A moment hierarchy for spins 5/2 on a polyhedron of 8 triangles, 2 quadrilaterals and 8 pentagons

All 20 sites have spin s = 5/2. H = Σ J Sᵢ·Sⱼ over 36 bonds:
J = 1 on the path 1–2–…–20, 1–15, 1–17, 2–13, 3–13, 3–20, 4–13, 5–19, 6–12, 6–19, 7–19, 8–11, 9–11, 9–18, 10–16, 11–14, 15–17, 17–20
It has 3.7×10¹⁵ states and 8 site symmetries. Enclose its ground-state energy E₀.

Bounds are rounded outwards (lower ones down, upper ones up). Gaps and percentages come from the printed bounds.

Luttinger–Tisza. As a matrix, J + diag(μ) ⪰ 0 for μ = 2.12 on {1,2,4,5,7,8,10,16}, 2.18 on {3,6,9,15}, 3.36 on {11,13,17,19} and 2.55 on {12,14,18,20}. Then H + ½Σ μSᵢ² is a sum of squares, and E₀ ≥ −½Σ μ s(s+1) = −½(8×2.12×8.75 + 4×2.18×8.75 + 4×3.36×8.75 + 4×2.55×8.75) ≥ −215.78. With s² instead, unentangled states have ⟨H⟩ ≥ −154.13.

Or split H into solvable pieces and their symmetry images, and add up the minima. S(A) sums the spins on the sites A:
  0.5 S₁·S(2,15,17) ≥ −0.5×(5/2)×(15/2 + 1) = −10.625 [8 images]
  S₁₂·S(6,11,13) ≥ −(5/2)×(15/2 + 1) = −21.25; likewise S₁₄·S(11,13,15), S₁₈·S(9,17,19) and S₂₀·S(3,17,19)
  0.25 S(1,15,17)² ≥ 0.25×(1/2)×(3/2) = 0.1875 [8 images]
Pairs in several pieces get their full J: 2×0.5 = 1 on 1–2, 1–15, 1–17, 3–13 (and pairs equivalent by symmetry). Subtract the squares' s(s+1) terms, 6×8.75 = 52.5. So E₀ ≥ −8×10.625 − 4×21.25 + 8×0.1875 − 52.5 = −221. Luttinger–Tisza's optimum would make S₁₂·S(6,11,13) ≈ −22.3, below its minimum.

Matrix-product states of spin 0 keeping 10, 30, 100 and 300 multiplets (140 s) certify E₀ ≤ −158.68, −168.61, −171.93 and −172.78. From below, minimize ⟨H⟩ over moments that obey ⟨O†O⟩ ≥ 0 for O in a growing span of operators, and two commutator conditions that any ground state meets. Quadratics are Sᵢ·Sⱼ, Sᵢ×Sⱼ and the symmetric traceless tensors SᵢᵃSⱼᵇ (also with i = j). Gaps are relative to the best trial energy, −172.78:
  the identity and the 20 spins, which is Luttinger–Tisza with the best μ (33 moments, <0.1 s): E₀ ≥ −215.63, gap 25%
  + quadratics on the 36 bonds (389 moments, 0.3 s): E₀ ≥ −178.43, gap 3.3%
  + quadratics on 104 pairs within distance 2 (1711 moments, 5 s): E₀ ≥ −176.92, gap 2.4%
  + quadratics on all 190 pairs (2441 moments, 17 s): E₀ ≥ −175.84, gap 1.8%
  + ⟨[H, Sᵢ·Sⱼ×Sₖ]⟩ = 0 (2441 moments, 18 s): E₀ ≥ −175.68, gap 1.7%
  + ⟨[O†, [H, O]]⟩ ≥ 0 (2441 moments, 45 s): E₀ ≥ −175.15, gap 1.4%
So −8.758 ≤ E₀/20 ≤ −8.639. Entanglement gains at least −154.13 + 172.78 = 18.65, and the enclosure's width, 2.37, is 13% of that.

The quadratics gain 39.79 in reaching −175.84. That bound falls to −180.02 (11% of the gain lost) without Sᵢ·Sⱼ, falls to −205.48 (74% of the gain lost) without Sᵢ×Sⱼ and falls to −175.88 (under 1% of the gain lost) without the tensors.

Uncertified mean ⟨Sᵢ·Sⱼ⟩ in the last relaxation (trial state in brackets), for 56 of the 190 pairs:
  distance 1: −7.38 (−7.21) on 4 pairs like 1–2, −4.28 (−4.24) on 8 pairs like 1–15, −3.73 (−3.76) on 8 pairs like 1–17, −2.41 (−2.30) on 4 pairs like 3–13, −5.16 (−5.01) on 4 pairs like 3–20, −6.40 (−6.34) on 8 pairs like 11–12
  distance 2: 3.45 (3.31) on 8 pairs like 1–3
  distance 3: −5.42 (−5.48) on 8 pairs like 1–4
  distance 4: 5.09 (5.16) on 4 pairs like 1–5
The pieces' gap of 28% arises as the trial state's unrounded correlations give 0.5 S₁·S(2,15,17) ≈ −7.6 against −10.625, S₁₂·S(6,11,13) ≈ −17.7 against −21.25 and 0.25 S(1,15,17)² ≈ 1.4 against 0.1875.

With ⟨H⟩ at most the trial energy, quadratics and commutators certify that in any ground state ⟨Sᵢ·Sⱼ⟩, averaged over the 4 pairs like 3–13, is in [−3.92, 0.15], which leaves its sign open. Likewise S(S+1) ≤ 24.5, so the total spin is at most 4.